Freezing one spin at a time: a lower bound for an 11-site piece of the triangular lattice in the Hubbard model

The sites, with one orbital each, lie on a triangular grid:

   1           2
 3   4   5   6   7
   8   9  10
    11

The 18 nearest-neighbour bonds are 3–4–5–6–7, 8–9–10, 1–3, 1–4, 2–6, 2–7, 3–8, 4–8, 4–9, 5–9, 5–10, 6–10, 8–11 and 9–11. The Hamiltonian is H = −t Σ hᵢⱼ + Σ εᵢnᵢ + U Σ nᵢ↑nᵢ↓, where hᵢⱼ = Σσ (c†ᵢσ cⱼσ + h.c.) hops along a bond. Here t = 1 and U = 1, so energies are in units of t. The site energy εᵢ is 2 on site 10, and 0 elsewhere.

We bound E₀, the lowest energy of this finite lattice model with 12 electrons, from below using only 11×11 matrices.

Bounds are rounded outwards (lower ones down, upper ones up), unless marked “about”. Gaps and percentages come from the printed numbers.

The one-electron levels are −3.6320, −2.3117, −1.3652, −0.8605, 0.5664, 0.6914, 1, 1.3999, 1.5634, 2.0187 and 2.9295, so 12 free electrons close a shell below a gap of 0.3086. Minimizing the one-body part and the interaction separately gives about −12.82. From above, the best determinant found, which breaks spin symmetry with |n↑ − n↓| up to 0.12, gives −10.291 and a Lanczos vector of spin 0 over 213,444 determinants gives E₀ ≤ −10.463, a correlation energy of 0.172.

Every multiplet has a state with six electrons of each spin. Write H = H↑ + H↓, where H↑ has the up spins' one-body terms and half of the interaction. The down electrons don't move in H↑ (a Falicov–Kimball model), so its minimum is found by freezing them on six sites, raising those by 0.5, and filling the lowest six levels. H↓ has the same minimum. There are 462 patterns, in 336 symmetry classes, and all were bounded in interval arithmetic in 0.01 s. These are the lowest eight and the highest two. A bond is cut if just one of its ends holds a frozen electron.

frozen on | equivalent patterns | bonds cut | moving electrons there | energy ≥
{2, 4, 5, 8, 9, 10} | 2 | 9 | 2.28 | −5.6619
{2, 3, 4, 5, 9, 10} | 2 | 10 | 2.30 | −5.6515
{2, 5, 7, 8, 9, 10} | 1 | 10 | 2.40 | −5.6485
{2, 4, 5, 7, 9, 10} | 1 | 9 | 2.45 | −5.6448
{2, 4, 7, 8, 9, 10} | 1 | 11 | 2.41 | −5.6381
{2, 4, 5, 7, 8, 10} | 1 | 12 | 2.42 | −5.6325
{2, 3, 4, 5, 7, 10} | 1 | 11 | 2.41 | −5.6321
{2, 3, 4, 5, 8, 10} | 2 | 11 | 2.36 | −5.6203
{1, 3, 4, 6, 8, 11} | 1 | 8 | 2.83 | −5.0790
{1, 3, 5, 6, 8, 11} | 1 | 11 | 2.75 | −5.0636

With {2, 4, 5, 8, 9, 10} frozen, the filled levels are −3.263, −2.141, −1.211, −0.563, 0.658 and 0.858, and the next is 1.293. Before rounding, the filled levels add up to the table's first energy, so E₀ ≥ 2×(−5.6619) = −11.3238. That closes 63% of the distance from −12.82 to the upper bound and leaves 500% of the correlation energy.

Nothing yet makes the frozen and the moving electrons share one density, as the two spins do at Sᶻ = 0 in any multiplet. Adding Σ wᵢ(nᵢ↑ − nᵢ↓) to H↑ and subtracting it from H↓ leaves H unchanged, and keeps the halves mirror images. A moving electron now pays wᵢ and a frozen one −wᵢ. The table gives mean densities per spin and site for the pattern above, each rounded on its own, and tuned values of w, with w₁ = 0.

equivalent sites | frozen | moving | trial state | w
1 | 0 | 0.87 | 0.79 | 0
2, 7 | 1/2 | 0.49 | 0.46 | −0.14
3 | 0 | 0.68 | 0.59 | −0.1
4 | 1 | 0.45 | 0.56 | −0.15
5 | 1 | 0.47 | 0.50 | −0.17
6 | 0 | 0.70 | 0.61 | −0.1
8 | 1 | 0.47 | 0.61 | −0.12
9 | 1 | 0.45 | 0.51 | −0.16
10 | 1 | 0.15 | 0.21 | −0.34
11 | 0 | 0.79 | 0.70 | −0.06

lowest patterns now | bonds cut | filled levels' sum ≥ | Σw over the pattern | energy ≥
{2, 6, 7, 8, 9, 11} | 7 | −6.0392 | −0.72 | −5.3192
{1, 3, 6, 8, 9, 11} | 10 | −5.8573 | −0.54 | −5.3173
{1, 2, 3, 6, 7, 9} | 10 | −5.9543 | −0.64 | −5.3143
{1, 2, 3, 4, 6, 7} | 6 | −5.9442 | −0.63 | −5.3142
{1, 3, 4, 5, 8, 11} | 6 | −5.9127 | −0.6 | −5.3127
{1, 2, 3, 6, 7, 11} | 7 | −5.8524 | −0.54 | −5.3124

So E₀ ≥ 2×(−5.3192) = −10.6384, and the gap shrinks by 80%, to 102% of the correlation energy. For other U and electron numbers N the same steps give:

U | N | a lowest pattern at w = 0 | bonds cut | E₀ ≥ | with tuned w | E₀ ≤ (determinant)
−4 | 12 | {1, 2, 5, 7, 8, 11} | 12 | −32.072 | −31.531 | −30.028
0.5 | 12 | {2, 4, 5, 7, 9, 10} | 9 | −12.536 | −12.133 | −12.050
2 | 12 | {2, 4, 5, 8, 9, 10} | 9 | −9.205 | −8.116 | −7.015
4 | 12 | {3, 4, 5, 6, 9, 10} | 8 | −5.758 | −4.037 | −1.561
8 | 12 | {4, 5, 6, 8, 9, 10} | 7 | −0.182 | 2.014 | 4.952
16 | 12 | {4, 5, 6, 8, 9, 10} | 7 | 8.845 | 11.294 | 13.912
1 | 6 | {8, 10, 11} | 7 | −14.189 | −13.847 | −13.728
1 | 8 | {1, 2, 4, 10} | 10 | −15.261 | −14.963 | −14.813
1 | 10 | {2, 4, 6, 9, 10} | 11 | −13.693 | −13.184 | −12.827
1 | 14 | {3, 4, 5, 6, 8, 9, 10} | 6 | −8.373 | −7.209 | −6.935
1 | 16 | {1, 3, 4, 5, 6, 8, 9, 10} | 4 | −3.862 | −3.096 | −2.869
1 | 18 | {1, 3, 4, 5, 6, 8, 9, 10, 11} | 2 | 1.135 | 1.705 | 1.806